Does a stack of four dielectric layers reflect at every angle up to 60°?

An infinite stack of period 1 has thicknesses d = 0.2, 0.4, 0.2 and 0.2 and permittivities ε = 4, 2, 8 and 5. Let ν be the period over the vacuum wavelength, and λ = (2πν)². Light that has angle θ in vacuum obeys −(p u′)′ = λ w u, with p = 1 and w = ε − sin²θ for TE waves, or p = 1/ε and w = 1 − sin²θ/ε for TM waves. The first gap runs from ν₁ to ν₂. Is any frequency in it for both polarizations and all θ ≤ 60°?

Bounds are rounded outwards (lower ones down, upper ones up). Percentages come from the printed numbers.

As θ grows w falls, so by min–max every edge rises, and only ν₂ at 0° and ν₁ at 60° matter. At 0° the two polarizations have the same bands, so start there with TE. The edges are the two lowest antiperiodic eigenvalues λⱼ = 1/xⱼ, and by Hadamard's theorem the period's transfer matrix has (2 + tr T)/4 = Π(1 − λxⱼ). A layer with r = d/p, m = wd and φ² = λrm multiplies (u, pu′) by [[cos φ, r sin φ/φ], [−λm sin φ/φ, cos φ]]. The running product T is a power series with exact rational coefficients, shown here cut short and rounded:

through layer | r | m | T₁₁ | T₁₂ | T₂₁ | T₂₂
1 | 0.2 | 0.8 | 1 − 0.08λ + 0.0010667λ² | 0.2 − 0.0053333λ | −0.8λ + 0.021333λ² | 1 − 0.08λ + 0.0010667λ²
2 | 0.4 | 0.8 | 1 − 0.56λ + 0.043733λ² | 0.6 − 0.090667λ | −1.6λ + 0.256λ² | 1 − 0.4λ + 0.030933λ²
3 | 0.2 | 1.6 | 1 − 1.04λ + 0.20587λ² | 0.8 − 0.27733λ | −3.2λ + 1.4933λ² | 1 − 1.52λ + 0.29547λ²
4 | 0.2 | 1 | 1 − 1.78λ + 0.63153λ² | 1 − 0.668λ | −4.2λ + 2.8867λ² | 1 − 2.42λ + 0.75313λ²

The full, unrounded product has
(2 + tr T)/4 ≈ 1 − 1.05 λ + 0.34616667 λ² − 0.045237733 λ³ + 0.0031627063 λ⁴ − 0.00013756423 λ⁵ + …

The xⱼ are the Green's operator's eigenvalues, all positive, and Newton's identities give its traces sₙ = Σ xⱼⁿ:
s₁ = Σr Σm/4 = 1×4.2/4 = 1.05
s₂ ≈ 1.05 s₁ − 0.34616667 × 2 ≈ 0.41016666
s₃ ≈ 1.05 s₂ − 0.34616667 s₁ + 0.045237733 × 3 ≈ 0.20291319
s₄ ≈ 1.05 s₃ − 0.34616667 s₂ + 0.045237733 s₁ − 0.0031627063 × 4 ≈ 0.10592162
s₅ ≈ 1.05 s₄ − 0.34616667 s₃ + 0.045237733 s₂ − 0.0031627063 s₁ + 0.00013756423 × 5 ≈ 0.056897907

Since x₁ ≤ s₁, ν₁ ≥ 0.155 (Lyapunov, Krein). The ratio sₙ/sₙ₋₁ bounds x₁ from below, being a weighted mean of the xⱼ. Likewise the roots of (s₃ − xs₂)(s₅ − xs₄) = (s₄ − xs₃)² are Ritz values, and bound x₁ and x₂ from below. From these s₂ to s₅, x² − 0.8120291x + 0.1434778 ≈ 0, so x₁ ≥ 0.55219 and x₂ ≥ 0.259. Each leaves less of s₅ for the other: x₁⁵ + x₂⁵ ≤ s₅, with x₂ ≤ x₁, gives x₁ ≤ 0.56134 and x₂ ≤ 0.355. The exact traces confirm all four. Without rounding, in terms of ν = 1/(2π√x), and ending at other traces, against a true gap of about 0.07442 (uncertified, from the roots of 2 + tr T):

last trace | ν₁ | ν₂ | share of the gap proved
1 | ≥ 0.155 | ≥ 0.219 | none
2 | [0.198, 0.255] | ≥ 0.236 | none
3 | [0.207, 0.227] | ≥ 0.241 | 18.8%
4 | [0.2107, 0.2190] | [0.248, 0.514] | 39.0%
5 | [0.2124, 0.2142] | [0.267, 0.313] | 70.9%
6 | [0.21296, 0.21314] | [0.2827, 0.2907] | 93.5%
7 | [0.213019, 0.213033] | [0.2867, 0.2879] | 99.0%
8 | [0.2130236, 0.2130248] | [0.28733, 0.28751] | 99.8%
9 | [0.2130240, 0.2130242] | [0.287428, 0.287454] | 99.98%

For TM at 60°:

through layer | r | m | T₁₁ | T₁₂ | T₂₁ | T₂₂
1 | 0.8 | 0.1625 | 1 − 0.065λ + 0.00070417λ² | 0.8 − 0.017333λ | −0.1625λ + 0.0035208λ² | 1 − 0.065λ + 0.00070417λ²
2 | 0.8 | 0.25 | 1 − 0.295λ + 0.016021λ² | 1.6 − 0.176λ | −0.4125λ + 0.044354λ² | 1 − 0.365λ + 0.019871λ²
3 | 1.6 | 0.18125 | 1 − 1.1λ + 0.16517λ² | 3.2 − 1.0693λ | −0.59375λ + 0.16640λ² | 1 − 0.8λ + 0.12222λ²
4 | 1 | 0.17 | 1 − 1.7788λ + 0.44309λ² | 4.2 − 2.1697λ | −0.76375λ + 0.40868λ² | 1 − 1.429λ + 0.38862λ²

The full, unrounded product has
(2 + tr T)/4 ≈ 1 − 0.8019375 λ + 0.207928 λ² − 0.0214570 λ³ + 0.00118516 λ⁴ − 4.07262×10⁻⁵ λ⁵ + …

s₁ = Σr Σm/4 = 4.2×0.76375/4 = 0.8019375
s₂ ≈ 0.8019375 s₁ − 0.207928 × 2 ≈ 0.227248
s₃ ≈ 0.8019375 s₂ − 0.207928 s₁ + 0.0214570 × 3 ≈ 0.0798644
s₄ ≈ 0.8019375 s₃ − 0.207928 s₂ + 0.0214570 s₁ − 0.00118516 × 4 ≈ 0.0292616
s₅ ≈ 0.8019375 s₄ − 0.207928 s₃ + 0.0214570 s₂ − 0.00118516 s₁ + 4.07262×10⁻⁵ × 5 ≈ 0.0109892

From these s₂ to s₅, x² − 0.59087x + 0.078891 ≈ 0, so x₁ ≥ 0.38703 and x₂ ≥ 0.203. Then x₁ ≤ 0.40312 and x₂ ≤ 0.297. The exact traces confirm all four. Without rounding, in terms of ν = 1/(2π√x), and ending at other traces, against a true gap of about 0.06018:

last trace | ν₁ | ν₂ | share of the gap proved
1 | ≥ 0.177 | ≥ 0.251 | none
2 | [0.230, 0.299] | ≥ 0.274 | none
3 | [0.242, 0.269] | ≥ 0.276 | 11.6%
4 | [0.247, 0.262] | [0.280, 0.655] | 29.9%
5 | [0.2506, 0.2559] | [0.292, 0.353] | 60.0%
6 | [0.25241, 0.25309] | [0.307, 0.318] | 89.6%
7 | [0.252655, 0.252717] | [0.3119, 0.3135] | 98.3%
8 | [0.2526777, 0.2526832] | [0.31273, 0.31295] | 99.8%
9 | [0.2526797, 0.2526803] | [0.312842, 0.312871] | 99.97%

So ν₁ at 60° lies in [0.2526797, 0.2526803] for TM, and nine traces likewise put it in [0.22896, 0.22897] for TE, against [0.287428, 0.287454] for ν₂ at 0°. Hence 0.2526803 < ν < 0.287428 is in the gap throughout, which is 47% of the gap proved at 0°.